Ground state of a quantum graph with one independent loop and three Dirichlet ends

The wires are AB, AC, BC, BD, CE, FG, GH, GI, EO, FO of length 1; EF, AO of length 2. On each, the Hamiltonian is −d²/dx². At an end marked O, ψ = 0. At the vertices A to I, ψ is continuous and its outgoing slopes add up to zero. Bound the lowest level λ₁.

Bounds are rounded outwards (lower ones down, upper ones up), and the tabulated energies are rounded up. Gaps come from the printed bounds.

The total length is 14, and cutting BD, FG, GH or GI would isolate a part from O, so rearrangement onto an interval with one free end gives λ₁ ≥ π²/784 ≥ 0.0125.

The torsion function w solves −w″ = 1. Its vertex values, named after the vertices, obey Σ(own − neighbour's)/ℓ = Σℓ/2, summed over a vertex's wires, of lengths ℓ:

5A − 2B − 2C = 4
−2A + 6B − 2C − 2D = 3
−2A − 2B + 6C − 2E = 3
−2B + 2D = 1
−2C + 5E − F = 4
−E + 5F − 2G = 4
−2F + 6G − 2H − 2I = 3
−2G + 2H = 1
−2G + 2I = 1

So (A, B, C, D, E, F, G, H, I) = (684, 798, 700, 851, 459, 471, 736, 789, 789)/106.

wire | ℓ | w, with x from the first end | maximum | ∫w | ∫w²
AB | 1 | 342/53 + 167x/106 − x²/2 | 7.528 at B | 7.074 | 50.14
AC | 1 | 342/53 + 69x/106 − x²/2 | 6.665 at x = 69/106 | 6.612 | 43.72
BC | 1 | 399/53 − 45x/106 − x²/2 | 7.528 at B | 7.149 | 51.19
BD | 1 | 399/53 + x − x²/2 | 8.028 at D | 7.862 | 61.83
CE | 1 | 350/53 − 94x/53 − x²/2 | 6.604 at C | 5.550 | 31.24
EF | 2 | 459/106 + 56x/53 − x²/2 | 4.888 at x = 56/53 | 9.440 | 44.61
FG | 1 | 471/106 + 3x − x²/2 | 6.943 at G | 5.777 | 33.89
GH | 1 | 368/53 + x − x²/2 | 7.443 at H | 7.277 | 52.97
GI | 1 | 368/53 + x − x²/2 | 7.443 at I | 7.277 | 52.97
AO | 2 | 342/53 − 118x/53 − x²/2 | 6.453 at A | 7.119 | 32.33
EO | 1 | 459/106 − 203x/53 − x²/2 | 4.330 at E | 2.248 | 6.62
FO | 1 | 471/106 − 209x/53 − x²/2 | 4.443 at F | 2.305 | 6.96

For a positive function, the least value of −w″/w is a lower bound (Barta), so λ₁ ≥ 1/max w ≥ 0.1245. As a trial state, w gives λ₁ ≤ ∫w/∫w² ≈ 75.69/468.5, at most 0.1616.

Grounding one more vertex (ψ = 0 there) gives a lowest level of at most λ₂. The new torsion function peaks at 6.776 for A, 27/4 for B, 13/2 for C, 7.008 for D, 6 for E, 94/13 for F, 15/2 for G, 7.669 for H and 7.669 for I. With E grounded it has A = 45/11, B = 105/22, C = 38/11, D = 58/11, F = 3, G = 11/2, H = 6, I = 6 and peaks at H and at I, so Barta gives λ₂ ≥ 0.166.

With more digits, the energy of w is 75.690/468.46 ≈ 0.16157, and its variance is 14/468.46 − 0.16157² ≈ 0.00378. Temple's bound is 0.16157 − 0.00378/(0.166 − 0.16157), which leaves nothing. Each further step solves −v″ = w and replaces w by v. The table gives its energy and variance, and Temple's bound both with λ₂ ≥ 0.166 and with λ₂ ≥ 0.216, which an exact count of levels proves.

step | upper | variance | lower, with 0.166 | with 0.216 | smaller gap/upper | time so far
1 | 0.1616 | 0.00378 | no bound | 0.0921 | 43% | <1 ms
2 | 0.15984 | 3.286×10⁻⁵ | 0.15450 | 0.15925 | 0.37% | 2 ms
3 | 0.1597973 | 1.18×10⁻⁶ | 0.159607 | 0.159776 | 0.013% | 4 ms
4 | 0.1597933 | 2.26×10⁻⁷ | 0.1597568 | 0.1597892 | 0.0026% | 5 ms